Onsager's lower bound for Bk⁴⁴⁺

Bk⁴⁴⁺ (iodine-like berkelium) has 53 electrons and a fixed nucleus, with H = Σᵢ(−½∇ᵢ² − 97/rᵢ) + W (continuum, nonrelativistic, atomic units), where W sums 1/rᵢⱼ over 1378 pairs. Bound its lowest energy E by replacing W with a one-electron potential.

Bounds are rounded outwards (lower ones down, upper ones up). Gaps and percentages come from the printed numbers.

The Hartree–Fock determinant [Kr] 4d¹⁰ 4f⁷ ⁸S° gives E ≤ −27946. Its repulsion, 6679, is a spherical Hartree energy of 7078 less X = 399 for exchange and self-interaction. Dropping W leaves hydrogenic shells with 2, 8, 18 and 25 electrons, so E ≥ −97²(2/2 + 8/8 + 18/18 + 25/32) ≥ −35578.

Smear each electron into a unit cloud ∝ exp(−|x − xᵢ|²/s²). By Newton's theorem two clouds repel by at most 1/rᵢⱼ, and the 53 clouds minus any screening charge σ have positive Coulomb energy, a square that we drop. If σ is a sum of Gaussians with charges q and radii a,

W ≥ Σᵢu(rᵢ) − D,  u(r) = Σq erf(r/√(a² + s²))/r − 1/(√(2π)s),  D = ΣΣqq′/√(π(a² + a′²)).

The electrons are now independent, so E is at least the sum of the 53 lowest levels of −½∇² − 97/r + u, less D. One Gaussian, with q = 46.9, a = 0.14 and s = 0.04, makes u = 46.9 erf(r/√0.0212)/r − 1/(0.04√(2π)) and D = 46.9²/(0.14√(2π)) ≤ 6267.99. Sturm counts bound the levels from below, per electron: 1s² −4352.83, 2s² −846.19, 2p⁶ −839.77, 3s² −263.42, 3p⁶ −254.57, 3d¹⁰ −234.70, 4s² −125.70, 4p⁶ −120.95, 4d¹⁰ −110.80, 4f⁷ −93.93, so E ≥ −22580.53 − 6267.99 ≥ −28849.

Mean radii run from 0.016 to 0.33, so let each electron take, at each r, the allowed s that makes u largest. Each row refits the parameters (the first four rows start from the later ones), and its gap is measured from −27946.

Gaussians in σ | total charge | allowed widths | E ≥ | gap | gap/X | seconds
1 | 46.9 | 0.04 | −28849 | 903 | 2.26 | 0.7
4 | 52.9 | 0.034 | −28610 | 664 | 1.66 | 0.6
4 | 53 | 0.021, 0.06 | −28420 | 474 | 1.19 | 0.7
4 | 53.26 | 0.017, 0.037, 0.082 | −28371 | 425 | 1.07 | 1
1 | 45.7 | all | −28682 | 736 | 1.84 | 0.5
2 | 51.7 | all | −28353 | 407 | 1.02 | 0.6
3 | 52.8 | all | −28326 | 380 | 0.952 | 2
4 | 52.9 | all | −28324 | 378 | 0.947 | 3

Of the first row's gap, more Gaussians alone remove 26%, free widths alone 18%, and both 58%.

With the single width 0.034, (q, a) = (1, 0.035), (5, 0.047), (14.7, 0.096), (32.2, 0.25) gives D ≤ 6663.22 and, per electron, the lower bounds 1s² −4294.68, 2s² −819.16, 2p⁶ −805.36, 3s² −261.83, 3p⁶ −252.15, 3d¹⁰ −230.58, 4s² −116.78, 4p⁶ −111.94, 4d¹⁰ −102.05, 4f⁷ −88.41, so E ≥ −21946.77 − 6663.22 ≥ −28610.

The last row's (q, a) = (1.7, 0.015), (5.3, 0.041), (15.4, 0.1), (30.5, 0.26) gives D ≤ 6921.07 (the unrounded sum of self-energies near 76.9, 273, 946, 1427 and cross terms near 233, 292, 225, 852, 693, 1903). At a few radii, with one term for each Gaussian and the smeared electron's self-energy last, adding the terms as rounded:

r | best s | u(r) | screened charge 97 − ru
0.01 | 0.011 | 94 + 138 + 172 + 132 − 36 = 500 | 92.0
0.02 | 0.013 | 72 + 130 + 170 + 132 − 31 = 473 | 87.5
0.05 | 0.022 | 33.7 + 92.4 + 157.1 + 130.3 − 18.1 = 395.4 | 77.2
0.1 | 0.035 | 17.0 + 52.5 + 126.0 + 125.1 − 11.4 = 309.2 | 66.1
0.2 | 0.062 | 8.5 + 26.5 + 75.8 + 108.3 − 6.4 = 212.7 | 54.5
0.5 | 0.17 | 3.40 + 10.60 + 30.79 + 59.61 − 2.35 = 102.05 | 46.0

Its lowest levels, beside those of the bare nucleus:

subshell | electrons | −97²/2n² | level ≥ | running sum
1s | 2 | −4705 | −4219.97 | −8439.94
2s | 2 | −1176 | −801.84 | −10043.62
2p | 6 | −1176 | −781.24 | −14731.06
3s | 2 | −523 | −256.96 | −15244.98
3p | 6 | −523 | −246.56 | −16724.34
3d | 10 | −523 | −226.76 | −18991.94
4s | 2 | −294 | −110.78 | −19213.50
4p | 6 | −294 | −105.81 | −19848.36
4d | 10 | −294 | −96.53 | −20813.66
4f | 7 | −294 | −84.12 | −21402.50

So E ≥ −21402.50 − 6921.07 ≥ −28324, and the gap of 378 is 1.4% of the upper bound's size and 5.7% of the repulsion. Deleting each Gaussian in turn, without refitting, costs 70, 310, 1113 and 1513.

Evaluating each step in the determinant splits the gap (uncertified):

source | first row | last row
smearing | 402 | 165
square: clouds about their mean | 268 | 209
square: that mean minus σ | 203 | 1
the rest: orbital relaxation, mesh and rounding | 30 | 3

The hole energy, u minus the potential of σ, stands in for exchange. Per electron:

orbital | ⟨r⟩ | s there | exchange | hole energy | ratio
1s | 0.016 | 0.012 | −34.2 | −52.3 | 1.5
2s | 0.065 | 0.026 | −14.4 | −24.9 | 1.7
2p | 0.055 | 0.024 | −14.3 | −27.7 | 1.9
3s | 0.16 | 0.051 | −7.29 | −13.3 | 1.8
3p | 0.15 | 0.049 | −7.16 | −14.0 | 2.0
3d | 0.13 | 0.043 | −7.04 | −14.9 | 2.1
4s | 0.33 | 0.099 | −3.88 | −7.20 | 1.9
4p | 0.32 | 0.096 | −3.71 | −7.36 | 2.0
4d | 0.31 | 0.093 | −3.40 | −7.49 | 2.2
4f | 0.29 | 0.087 | −3.50 | −7.59 | 2.2

Summed over the determinant's electrons, hole energies overshoot exchange by 36, 101, 132 and 98 in shells n = 1, 2, 3 and 4. The gap is 4.6 times the 4f orbital's binding energy, 82.1, far too coarse for ionization energies.